Gap of a valence-bond solid of spins 3/2 and 2

An infinite chain repeats the sites A, B, C, D, E, of spins 3/2, 3/2, 2, 2, 2. H = Σhᵢ has P(3) on AB, 2P(5/2) + 2P(7/2) on BC, P(3) + P(4) on CD, 2P(3) + 2P(4) on DE and 2P(5/2) + 2P(7/2) on EA, where P(J) projects two neighbours on total spin J. Bound the bulk gap Δ.

All bounds are rounded outwards (lower ones down, upper ones up). The percentage width comes from the printed bounds, as does the percentage after “at least”, which is rounded down.

The ground state Ω has n = 1, 2, 2, 2, 2 spin-½ singlets on AB, BC, CD, DE, EA, which caps J at 2, 3/2, 2, 2, 3/2, and is unique by the AKLT argument. With x = Sᵢ·Sᵢ₊₁:
AB: J = 0, 1, 2, 3 has x = −15/4, −11/4, −3/4, 9/4, so h = (4x + 15)(4x + 11)(4x + 3)/5760
BC, EA: J = 1/2, 3/2, 5/2, 7/2 has x = −9/2, −3, −1/2, 3, so h = −(2x + 9)(x + 3)(x − 4)/45
CD: J = 0, 1, 2, 3, 4 has x = −6, −5, −3, 0, 4, so h = −(x + 6)(x + 5)(x + 3)(3x − 14)/1260
DE: J = 0, 1, 2, 3, 4 has x = −6, −5, −3, 0, 4, so h = −(x + 6)(x + 5)(x + 3)(3x − 14)/630

Upper bounds. The single mode ΣuᵢSᵢᶻΩ is orthogonal to Ω. Sᵢᶻ raises a bond's total spin J by at most 1, so the bond costs K|uᵢ − uᵢ₊₁|², with K the product of the top J's probability, the mean squared matrix element and the first penalty. Correlations are ⟨SᵢᶻSⱼᶻ⟩ = (Sᵢ+1)(Sⱼ+1)/3 times −n/(n+2) for each bond between.
bond | J: probability | squared element | K | −n/(n+2)
AB | 0: 1/6, 1: 5/12, 2: 5/12 | 2 → 3: 7/20 | 7/48 | −1/3
BC | 1/2: 1/2, 3/2: 1/2 | 3/2 → 5/2: 7/10 | 7/10 | −1/2
CD | 0: 1/5, 1: 9/20, 2: 7/20 | 2 → 3: 4/5 | 7/25 | −1/2
DE | 0: 1/5, 1: 9/20, 2: 7/20 | 2 → 3: 4/5 | 14/25 | −1/2
EA | 1/2: 1/2, 3/2: 1/2 | 3/2 → 5/2: 7/10 | 7/10 | −1/2
For uᵢ = (−1)ⁱ a cell has energy 2863/300 and squared norm 1473/47, so Δ ≤ 0.305. Multiplying uᵢ by 5, 1, 1, 6, −3 on A, B, C, D, E changes these to 2961/100 and 17015/141, so Δ ≤ 0.246. Optimizing a plane wave that alters Ω's matrix-product tensors on 1, 2, 3 sites (25, 107, 425 parameters, 0.7 s) gives Δ ≤ 0.246, 0.208, 0.204 at a phase per cell of π. On 2 sites, waves with Sᶻ = 0, 1, 2 give 0.208, 0.208, 0.566.

On three sites the penalized spins of the two bonds overlap by 6j symbols. The lowest sectors of h₁ + h₂ with several states in which both bonds can be penalized:
sites | total spin | bond spins | overlaps | least nonzero level
ABC | 1 | 3 × 5/2 | [[√2/10]] | 25E² − 75E + 49 = 0, E = (15 − √29)/10
ABC | 2 | 3 × 5/2,7/2 | [[3√21/35,√7/35]] | (E − 2)(25E² − 75E + 42) = 0, E = (15 − √57)/10
ABC | 3 | 3 × 5/2,7/2 | [[9√7/35,√70/35]] | (E − 2)(25E² − 75E + 24) = 0, E = (15 − √129)/10
BCD | 3/2 | 5/2,7/2 × 3 | [[3√21/35], [√7/35]] | (E − 2)(25E² − 75E + 42) = 0, E = (15 − √57)/10
BCD | 5/2 | 5/2,7/2 × 3,4 | [[13√14/70,3√30/70], [3√42/70,√10/70]] | 875E⁴ − 5250E³ + 10295E² − 7260E + 1344 = 0, E = 0.2832
BCD | 7/2 | 5/2,7/2 × 3,4 | [[2√105/35,4/7], [√70/14,√6/14]] | (E − 3)(35E² − 105E + 66) = 0, E = 0.8964
CDE | 2 | 3,4 × 3,4 | [[1/2,3√7/70], [3√7/70,1/70]] | 30625E⁴ − 183750E³ + 381225E² − 316800E + 88704 = 0, E = 0.6047
CDE | 3 | 3,4 × 3,4 | [[7/10,√21/14], [√21/14,1/14]] | 1225E⁴ − 7350E³ + 14187E² − 9486E + 1440 = 0, E = 0.2118
CDE | 4 | 3,4 × 3,4 | [[1/2,√77/14], [√77/14,3/14]] | 6/7
DEA | 3/2 | 3 × 5/2,7/2 | [[3√21/35,√7/35]] | 6/5
DEA | 5/2 | 3,4 × 5/2,7/2 | [[13√14/70,3√42/70], [3√30/70,√10/70]] | 875E⁴ − 7000E³ + 18840E² − 19360E + 5376 = 0, E = 0.4312
DEA | 7/2 | 3,4 × 5/2,7/2 | [[2√105/35,√70/14], [4/7,√6/14]] | (E − 4)(35E² − 140E + 132) = 0, E = (70 − 2√70)/35
EAB has the same least levels as ABC.
Over all sectors, listed or not, the nonzero levels are at least 0.3642 on ABC and EAB; 0.2832 on BCD; 0.2117 on CDE; 0.4311 on DEA. As H² ≥ Σ(hᵢ + hᵢ₊₁)² − Σhᵢ², and h² is at most its largest weight times h, H² ≥ γH holds with γ, set by DE, equal to 0.2117 + 0.4311 − 2, which is not positive.

Lower bounds. Let εₘ be the least nonzero level of m consecutive terms with open ends. Terms more than 1 apart commute, so their products are ≥ 0, and ‖h‖ ≤ 2. Squaring the block and adding its translates, as Knabe did, then gives Δ ≥ (mεₘ − 2)/(m − 1), which no length below makes positive. More flexibly, a semidefinite program makes Σᵢⱼhᵢhⱼ/(m − |i − j|) − γΣhᵢ/m + Y⊗1 − 1⊗Y ≥ 0 on the block, where Y acts on the excited states of m − 1 terms, within each total spin. Over all translates Y cancels and only distant products are missing, so H² ≥ γH and Δ ≥ γ.
m | largest matrix | εₘ ≥ | its total spin and sites | unknowns in Y | γ | seconds
2 | 5 | 0.2117 | 3, CDE | 9 | fails (≈ −0.80) | 0.08
3 | 15 | 0.2056 | 3/2, BCDE | 125 | 0.0527 | 0.4
4 | 52 | 0.2098 | 3, ABCDE | 1737 | 0.188 | 3
5 | 216 | 0.2131 | 1, EABCDE | – | not run | 0.6

What mattered at m = 4. Each version of that inequality is limited by a worst block state (uncertified), whose products at distance 0, 1, … add up to about the best γ, in units of its energy. With Y = 0 it has 11, 43, 30, 16% of its energy on successive terms, whereas Y forces equal shares, on average over where the block starts.
version | % of its energy in the leading parts of h | products by distance | γ
Y = 0 | CD(3): 42, DE(3): 28, EA(5/2): 15, BC(5/2): 10, the rest: 5 | 1.566, −1.883, 0.217, 0.005 | none
no products beyond distance 1 | CD(3): 31, DE(3): 19, AB(3): 16, EA(5/2): 14, the rest: 20 | 1.513, −1.694 | none
full | CD(3): 40, AB(3): 17, DE(3): 16, BC(5/2): 13, the rest: 14 | 1.419, −1.408, 0.172, 0.006 | 0.188

So 0.188 ≤ Δ ≤ 0.204, a width of 7.8% of the upper bound. The bound from the best explicit u above is too high by at least 20%.